A sum of squares for a Heisenberg magnet on a graph of seven sites and seven bonds

Site i has spin sᵢ and spin vector Sᵢ (ħ = 1). Enclose the lowest eigenvalue E₀ of
  (a) H = S₁·S₂ + 2S₂·S₃ + 2S₂·S₄ + 2S₃·S₅ + 3S₄·S₅ + 3S₄·S₆ + 3S₆·S₇, with all spins 1/2
  (b) H = 5S₁·S₂ + S₂·S₃ + S₂·S₄ + 5S₃·S₅ + 5S₄·S₅ + 5S₄·S₆ + 4S₆·S₇, with all spins 1/2

Bounds are rounded outwards (lower ones down, upper ones up). Percentages come from the rounded numbers as printed.

(a) The aim is to write the energy as a constant plus squares A†A, whose means cannot be negative. Write [i j] for 4Sᵢ·Sⱼ. For spins ½, [i j]² = 3 − 2[i j] and [i j][j k] + [j k][i j] = 2[i k]. Let K = 4H = [1 2] + 2[2 3] + 2[2 4] + 2[3 5] + 3[4 5] + 3[4 6] + 3[6 7], and take
  A₁ = 10 + [1 2] + 2[2 3] + 2[2 4]
    A₁² = 127 + 18[1 2] + 32[2 3] + 32[2 4] + 4[1 3] + 4[1 4] + 8[3 4]
  A₂ = [4 5] + 4[4 7] + 2[5 7]
    A₂² = 63 + 14[4 5] − 28[4 7]
  A₃ = 10 + 2[3 5] + 3[4 5]
    A₃² = 139 + 32[3 5] + 42[4 5] + 12[3 4]
  A₄ = 4 + [4 6] + [6 7]
    A₄² = 22 + 6[4 6] + 6[6 7] + 2[4 7]
Let W = 5A₁² + 2A₂² + 5A₃² + 40A₄², and compare it with the energy term by term:
operator | coefficient in W | in 80K
[1 2] | 5·18 = 90 | 80
[2 3] | 5·32 = 160 | 160
[2 4] | 5·32 = 160 | 160
[3 5] | 5·32 = 160 | 160
[4 5] | 2·14 + 5·42 = 238 | 240
[4 6] | 40·6 = 240 | 240
[6 7] | 40·6 = 240 | 240
[1 3] | 5·4 = 20 | 0
[1 4] | 5·4 = 20 | 0
[3 4] | 5·8 + 5·12 = 100 | 0
[4 7] | 2·(−28) + 40·2 = 24 | 0
1 | 5·127 + 2·63 + 5·139 + 40·22 = 2336 | 0
So 80K = W − 2336 − 10[1 2] + 2[4 5] − 20[1 3] − 20[1 4] − 100[3 4] − 24[4 7]. As ⟨W⟩ ≥ 0 and each bracket is −3 or 1, 4E₀ ≥ (−2336 − 10 − 6 − 20 − 20 − 100 − 24)/80 = −31.45.

For an upper bound, take 5a + 4b + 2c, where a = (2,3)(4,5)(6,7), b = (2,4)(3,5)(6,7), c = (2,3)(4,6)(5,7) are products of singlets (↑↓ − ↓↑)/√2, with the free spin up. Between two of them, Sᵢ·Sⱼ is −3/4 or 3/4 times the overlap if their bonds link i to j in an odd or even number of steps, and otherwise 0. So
  ⟨a|H|a⟩ = (3/4)(−2 − 3 − 3) = −6
  ⟨a|b⟩ = 1/2, ⟨a|H|b⟩ = (3/8)(−2 − 2 − 2 − 3 − 3) = −9/2
  ⟨a|c⟩ = 1/2, ⟨a|H|c⟩ = (3/8)(−2 − 3 − 3 − 3) = −33/8
  ⟨b|H|b⟩ = (3/4)(−2 − 2 − 3) = −21/4
  ⟨b|c⟩ = 1/4, ⟨b|H|c⟩ = (3/16)(−2 − 2 − 2 − 3 − 3 − 3) = −45/16
  ⟨c|H|c⟩ = (3/4)(−2 − 3) = −15/4
and ⟨H⟩ = [25·(−6) + 40·(−9/2) + 20·(−33/8) + 16·(−21/4) + 16·(−45/16) + 4·(−15/4)]/[25 + 40·(1/2) + 20·(1/2) + 16 + 16·(1/4) + 4] = −1113/158 ≤ −7.0443.

Hence −7.8625 ≤ E₀ ≤ −7.0443, a gap of 12% of the trial energy's depth below the spectrum's mean (at 0). Numerically (uncertified) E₀ ≈ −7.2265, so the lower bound has 78% of the slack.

(b) Let K = 4H = 5[1 2] + [2 3] + [2 4] + 5[3 5] + 5[4 5] + 5[4 6] + 4[6 7], and take
  A₁ = 2 + 2[3 4] + [3 5] + [4 5]
    A₁² = 22 + 2[3 4] + 6[3 5] + 6[4 5]
  A₂ = 13 + 4[1 2] + [2 3] + [2 4]
    A₂² = 223 + 72[1 2] + 24[2 3] + 24[2 4] + 8[1 3] + 8[1 4] + 2[3 4]
  A₃ = 9 + 3[4 6] + 2[6 7]
    A₃² = 120 + 36[4 6] + 28[6 7] + 12[4 7]
Let W = 60A₁² + 3A₂² + 10A₃²:
operator | in W | in 72K
[1 2] | 3·72 = 216 | 360
[2 3] | 3·24 = 72 | 72
[2 4] | 3·24 = 72 | 72
[3 5] | 60·6 = 360 | 360
[4 5] | 60·6 = 360 | 360
[4 6] | 10·36 = 360 | 360
[6 7] | 10·28 = 280 | 288
[3 4] | 60·2 + 3·2 = 126 | 0
[1 3] | 3·8 = 24 | 0
[1 4] | 3·8 = 24 | 0
[4 7] | 10·12 = 120 | 0
1 | 60·22 + 3·223 + 10·120 = 3189 | 0
So 72K = W − 3189 + 144[1 2] + 8[6 7] − 126[3 4] − 24[1 3] − 24[1 4] − 120[4 7]. Thus 4E₀ ≥ (−3189 − 432 − 24 − 126 − 24 − 24 − 120)/72 = −1313/24 ≥ −54.7084.

For an upper bound, take 5a − 4b − 3c, where a = (1,2)(3,5)(4,6), b = (1,2)(4,5)(6,7), c = (1,2)(3,5)(6,7). So
  ⟨a|H|a⟩ = (3/4)(−5 − 5 − 5) = −45/4
  ⟨a|b⟩ = −1/4, ⟨a|H|b⟩ = (−3/16)(−5 − 5 − 5 − 5 − 4) = 9/2
  ⟨a|c⟩ = −1/2, ⟨a|H|c⟩ = (−3/8)(−5 − 5 − 5 − 4) = 57/8
  ⟨b|H|b⟩ = (3/4)(−5 − 5 − 4) = −21/2
  ⟨b|c⟩ = 1/2, ⟨b|H|c⟩ = (3/8)(−5 − 5 − 5 − 4) = −57/8
  ⟨c|H|c⟩ = (3/4)(−5 − 5 − 4) = −21/2
and ⟨H⟩ = [25·(−45/4) − 40·(9/2) − 30·(57/8) + 16·(−21/2) + 24·(−57/8) + 9·(−21/2)]/[25 − 40·(−1/4) − 30·(−1/2) + 16 + 24·(1/2) + 9] = −739/58 ≤ −12.7413.

Hence −13.6771 ≤ E₀ ≤ −12.7413, a gap of 7.3% of the trial energy's depth below the spectrum's mean (at 0). Numerically E₀ ≈ −12.9134, so the lower bound has 82% of the slack.